Density-matrix bounds for HSiNH⁻ as the Si–N bond stretches, (6e, 6o)

The model geometry is planar Cs, with these bond lengths in Å: Si–N 1.67; N–H1 1.03; Si–H2 1.63. Angles: H1–N–Si 113°, H2–Si–N 106°. Dihedral: H1–N–Si–H2 0°. From there Si–N is set to r = 1.4, 1.67, 2, 2.4, 2.8, 3.3 and 4.2 Å, the pieces moving rigidly. At each point H is the Coulomb Hamiltonian of 6 electrons in the 6 natural orbitals of a ¹A′ CASSCF/cc-pVDZ solution, with 9 inner orbitals (8 a′, 1 a″) kept full. This finite model is defined by its integrals in double precision, and its lower bounds say nothing about the continuum.

Orbitals at 1.67 Å (Cs labels; main atomic weights):
1 (a′): σ(Si–H2); H2 1s 46%, Si 3p 38%
2 (a′): σ(Si–N); N 2p 55%, Si 3p 21%
3 (a″): π(Si–N); N 2p 65%, Si 3p 33%
4 (a″): π*(Si–N); Si 3p 59%, N 2p 35%
5 (a′): σ*(Si–N, Si–H2); Si 3p 36%, Si 3s 21%, N 2p 16%
6 (a′): σ*(Si–N, Si–H2); Si 3p 51%, H2 1s 20%, non-valence 20%

E(r) is H's lowest singlet eigenvalue, in millihartree (mEh) from −344.477 hartree. The correlation energy will mean its depth below the restricted Hartree–Fock solution of H that is reached from Φ, the closed-shell determinant of these orbitals with most weight in that state. How do the lower bounds hold up along this path, and do MP2 or coupled cluster fall below them?

Energy bounds are rounded outwards (lower ones down, upper ones up), and MP2, CCSD and CCSD(T) energies towards E. The bounds' gaps, and the percentages that follow, come from the printed numbers.

⟨H⟩ is linear in the one- and two-electron density matrices (the moments), so its minimum under conditions that every state obeys is a lower bound, here certified in interval arithmetic. The minimizing moments are called the optimum. With annihilators a, occupations n = a†a and their total N, ⟨B†B⟩ ≥ 0 for any linear combination B of monomials aa (D), a†a† (Q) or a†a (G). For aaa (T1) or a†aa (T2), the three-electron terms cancel in ⟨B†B + BB†⟩ ≥ 0. The moments are spin-invariant, and obey the sum rules ⟨X(N − 6)⟩ = ⟨XS_z⟩ = 0 for X = 1 or a†a.

Full CI gives the trial state Ψ (¹A′), which is numerically exact, so the gaps below are the lower bounds' own slack.
r | natural occupations | weight of Φ | correlation energy | E ≤
1.4 Å | 1.99 1.98 1.96 0.04 0.02 0.01 | 0.96 | 57.5 | 13.530
1.67 Å | 1.98 1.97 1.93 0.07 0.03 0.02 | 0.94 | 73.7 | −74.208
2 Å | 1.98 1.95 1.83 0.17 0.05 0.02 | 0.88 | 102 | −49.512
2.4 Å | 1.97 1.89 1.63 0.37 0.11 0.03 | 0.76 | 145 | 3.688
2.8 Å | 1.97 1.78 1.39 0.61 0.23 0.03 | 0.61 | 182 | 39.07
3.3 Å | 1.97 1.50 1.16 0.84 0.50 0.03 | 0.41 | 181 | 58.28
4.2 Å | 1.97 1.17 1.03 0.97 0.83 0.03 | 0.24 | 178 | 64.46

Lower bounds, with each gap as a share of the correlation energy:
r | DQ | DQG | DQG+T1 | DQG+T1+T2
1.4 Å | −92.8 (185%) | 12.025 (2.6%) | 12.998 (0.93%) | 13.473 (0.099%)
1.67 Å | −215.0 (191%) | −76.68 (3.4%) | −75.213 (1.4%) | −74.345 (0.19%)
2 Å | −267 (213%) | −54.46 (4.9%) | −51.67 (2.1%) | −49.989 (0.47%)
2.4 Å | −325 (227%) | −4.74 (5.8%) | 0.00 (2.5%) | 2.491 (0.83%)
2.8 Å | −395 (239%) | 29.29 (5.4%) | 34.16 (2.7%) | 37.02 (1.1%)
3.3 Å | −477 (296%) | 48.67 (5.3%) | 52.67 (3.1%) | 54.36 (2.2%)
4.2 Å | −564 (353%) | 56.80 (4.3%) | 58.26 (3.5%) | 58.77 (3.2%)
mean seconds | 0.08 | 0.1 | 0.3 | 1.0

Next is the DQG optimum, uncertified. An eigenvalue is the least value of a condition's mean square over B with coefficients of norm 1 (– if above −10⁻⁵).
r | DQG gap | largest difference from Ψ's occupations | T1 eigenvalue | T2 eigenvalue | gap closed by T1
1.4 Å | 1.505 | 0.0027 | −0.0024 | −0.0036 | 65%
1.67 Å | 2.472 | 0.0064 | −0.0035 | −0.0064 | 59%
2 Å | 4.948 | 0.014 | −0.0077 | −0.012 | 56%
2.4 Å | 8.428 | 0.018 | −0.018 | −0.029 | 56%
2.8 Å | 9.78 | 0.063 | −0.030 | −0.045 | 50%
3.3 Å | 9.61 | 0.056 | −0.044 | −0.069 | 42%
4.2 Å | 7.66 | 0.059 | −0.071 | −0.12 | 19%

At 1.67 Å, Ψ has the leading weights |222000⟩ 0.941, |220200⟩ 0.028, |211110⟩ 0.0092 (digits are occupations of that point's natural orbitals, in order). The DQG optimum violates T1, for example on orbitals 3 [π(Si–N)], 4 [π*(Si–N)] and 5 [σ*(Si–N, Si–H2)]. Take B₁ = a₅↓a₅↑a₃↑ and B₂ = a₄↓a₄↑a₃↑ (braces are anticommutators).
rounded mean of | Ψ | DQG
{B₁†, B₁} = n₃↑n₅↑n₅↓ + (1−n₃↑)(1−n₅↑)(1−n₅↓) = 1 − n₃↑ − n₅↑ − n₅↓ + n₃↑n₅↑ + n₃↑n₅↓ + n₅↑n₅↓ | 0.0356 | 0.0328
{B₂†, B₂} = n₃↑n₄↑n₄↓ + (1−n₃↑)(1−n₄↑)(1−n₄↓) | 0.0004 | −0.0002
{B₁†, B₂} = [n₃↑ + (1−n₃↑)]a†₅↑a†₅↓a₄↓a₄↑ = a†₅↑a†₅↓a₄↓a₄↑ | 0.0031 | 0.0039
The last column's −0.0002 for B₂ is already impossible, and the cross term makes it worse. For B = B₁ − 5B₂, ⟨B†B + BB†⟩ = 0.0328 − 25×0.0002 − 10×0.0039 = −0.0112, against 0.0146 in Ψ. Alone, this 2×2 block gives E ≥ −76.66, closing 0.8% of the gap.

That optimum also violates T2, for example on orbitals 2 [σ(Si–N)], 3 [π(Si–N)], 4 [π*(Si–N)] and 5 [σ*(Si–N, Si–H2)]. Take B₁ = a†₃↓a₃↑a₂↑ and B₂ = a†₅↓a₄↑a₃↑.
rounded mean of | Ψ | DQG
{B₁†, B₁} = n₂↑n₃↑(1−n₃↓) + (1−n₂↑)(1−n₃↑)n₃↓ = n₃↓ + n₂↑n₃↑ − n₂↑n₃↓ − n₃↑n₃↓ | 0.0044 | 0.0046
{B₂†, B₂} = n₃↑n₄↑(1−n₅↓) + (1−n₃↑)(1−n₄↑)n₅↓ | 0.0005 | 0.0000
{B₁†, B₂} = −[n₃↑ + (1−n₃↑)]a†₂↑a†₅↓a₄↑a₃↓ = −a†₂↑a†₅↓a₄↑a₃↓ | 0.0010 | 0.0019
In the last column B₂ has a mean square of about zero, which by Cauchy–Schwarz leaves no room for such a cross term. For B = B₁ − 2B₂, ⟨B†B + BB†⟩ = 0.0046 + 4×0.0000 − 4×0.0019 = −0.0030, against 0.0024 in Ψ. Alone, this 2×2 block gives E ≥ −76.66, closing 0.8% of the gap.

At 2.8 Å, where the DQG gap is largest in mEh, Ψ has the leading weights |222000⟩ 0.607, |220200⟩ 0.238, |211110⟩ 0.058. The DQG optimum violates T1, for example on orbitals 3 [π(Si–N)], 4 [π*(Si–N)] and 5 [σ*(Si–N)]. Take B₁ = a₅↑a₄↓a₄↑, B₂ = a₅↑a₃↓a₃↑ and B₃ = a₅↑a₄↑a₃↓.
rounded mean of | Ψ | DQG
{B₁†, B₁} = n₄↑n₄↓n₅↑ + (1−n₄↑)(1−n₄↓)(1−n₅↑) = 1 − n₄↑ − n₄↓ − n₅↑ + n₄↑n₄↓ + n₄↑n₅↑ + n₄↓n₅↑ | 0.650 | 0.673
{B₂†, B₂} = n₃↑n₃↓n₅↑ + (1−n₃↑)(1−n₃↓)(1−n₅↑) | 0.290 | 0.287
{B₃†, B₃} = n₃↓n₄↑n₅↑ + (1−n₃↓)(1−n₄↑)(1−n₅↑) | 0.001 | 0.000
{B₁†, B₂} = [n₅↑ + (1−n₅↑)]a†₄↑a†₄↓a₃↓a₃↑ = a†₄↑a†₄↓a₃↓a₃↑ | −0.426 | −0.423
{B₁†, B₃} = −[n₄↑n₅↑ − (1−n₄↑)(1−n₅↑)]a†₄↓a₃↓ = (1 − n₄↑ − n₅↑)a†₄↓a₃↓ | 0.004 | −0.003
{B₂†, B₃} = −[n₃↓n₅↑ − (1−n₃↓)(1−n₅↑)]a†₃↑a₄↑ = (1 − n₃↓ − n₅↑)a†₃↑a₄↑ | −0.002 | 0.028
For B = B₁ + 2B₂ − 3B₃, the last column gives ⟨B†B + BB†⟩ = 0.673 + 4×0.287 + 9×0.000 − 4×0.423 + 6×0.003 − 12×0.028 = −0.189, against 0.115 in Ψ. Alone, this 3×3 block gives E ≥ 29.82, closing 5.4% of the gap.

That optimum also violates T2, for example on orbitals 2 [σ(Si–N)], 3 [π(Si–N)], 4 [π*(Si–N)] and 5 [σ*(Si–N)]. Take B₁ = a†₅↓a₅↑a₄↑ and B₂ = a†₃↓a₅↑a₂↑.
rounded mean of | Ψ | DQG
{B₁†, B₁} = n₄↑n₅↑(1−n₅↓) + (1−n₄↑)(1−n₅↑)n₅↓ = n₅↓ + n₄↑n₅↑ − n₄↑n₅↓ − n₅↑n₅↓ | 0.001 | 0.000
{B₂†, B₂} = n₂↑(1−n₃↓)n₅↑ + (1−n₂↑)n₃↓(1−n₅↑) | 0.001 | −0.002
{B₁†, B₂} = [n₅↑ + (1−n₅↑)]a†₃↓a†₄↑a₅↓a₂↑ = a†₃↓a†₄↑a₅↓a₂↑ | −0.001 | 0.008
The last column's −0.002 for B₂ is already impossible, and the cross term makes it worse. For B = B₁ − B₂, ⟨B†B + BB†⟩ = 0.000 − 0.002 − 2×0.008 = −0.018, against 0.004 in Ψ. Alone, this 2×2 block gives E ≥ 29.66, closing 3.8% of the gap.

At 4.2 Å, Ψ has the leading weights |222000⟩ 0.242, |211110⟩ 0.230, |220200⟩ 0.221. The DQG optimum violates T2, for example on orbitals 2 [σ(Si–N)], 3 [π(Si–N)], 4 [π*(Si–N)] and 5 [σ*(Si–N)]. Take B₁ = a†₄↓a₅↑a₃↑ and B₂ = a†₅↓a₅↑a₂↑.
rounded mean of | Ψ | DQG
{B₁†, B₁} = n₃↑(1−n₄↓)n₅↑ + (1−n₃↑)n₄↓(1−n₅↑) = n₄↓ − n₃↑n₄↓ + n₃↑n₅↑ − n₄↓n₅↑ | 0.377 | 0.449
{B₂†, B₂} = n₂↑n₅↑(1−n₅↓) + (1−n₂↑)(1−n₅↑)n₅↓ | 0.156 | 0.019
{B₁†, B₂} = −[n₅↑ + (1−n₅↑)]a†₃↑a†₅↓a₄↓a₂↑ = −a†₃↑a†₅↓a₄↓a₂↑ | −0.241 | −0.156
In the last column the cross term's size exceeds the Cauchy–Schwarz limit √(0.449×0.019) = 0.092. For B = B₁ + 2B₂, ⟨B†B + BB†⟩ = 0.449 + 4×0.019 − 4×0.156 = −0.099, against 0.037 in Ψ. Alone, this 2×2 block, the better of two tried, gives E ≥ 56.98, closing 2.3% of the gap.

MP2, CCSD (iterated from the CISD amplitudes) and CCSD(T) are floating-point values for the same H, on the restricted Hartree–Fock solution that Φ relaxes to. A value below a lower bound is marked with the first rung that shows it. A – means that the method was not run, the reference being too poor, or did not converge. A ? means that the printed bounds do not decide. Unmarked values lie above E.
r | HOMO–LUMO gap (hartree) | MP2 | CCSD | CCSD(T)
1.4 Å | 0.82 | 26.4 | 13.717 | 13.639
1.67 Å | 0.59 | −57.8 | −73.79 | −73.91
2 Å | 0.41 | −28.9 | −47.82 | −48.48
2.4 Å | 0.29 | 31.6 | 8.8 | 2.95 ?
2.8 Å | 0.24 | 158.1 | 47.4 | −4.8 < DQG
3.3 Å | 0.21 | 222.0 | – | –
4.2 Å | 0.18 | 230.5 | – | –
CCSD(T) is below this H's exact energy at 2.8 Å, by at least 37.02 − (−4.8) = 41.82 mEh (23% of the correlation energy).

One point's lower bound and another's upper bound enclose E(4.2 Å) − E(1.67 Å), which the trial energies put at 138.668.
conditions | at least | at most | width over that
DQG | 56.80 − (−74.208) = 131.008 | 64.46 − (−76.68) = 141.14 | 7.3%
DQG+T1 | 58.26 − (−74.208) = 132.468 | 64.46 − (−75.213) = 139.673 | 5.2%
DQG+T1+T2 | 58.77 − (−74.208) = 132.978 | 64.46 − (−74.345) = 138.805 | 4.2%
DQG proves that 1.67 Å is the lowest of these points in this orbital space, whereas DQ cannot rule out 1.4 Å, 2 Å, 2.4 Å, 2.8 Å, 3.3 Å or 4.2 Å.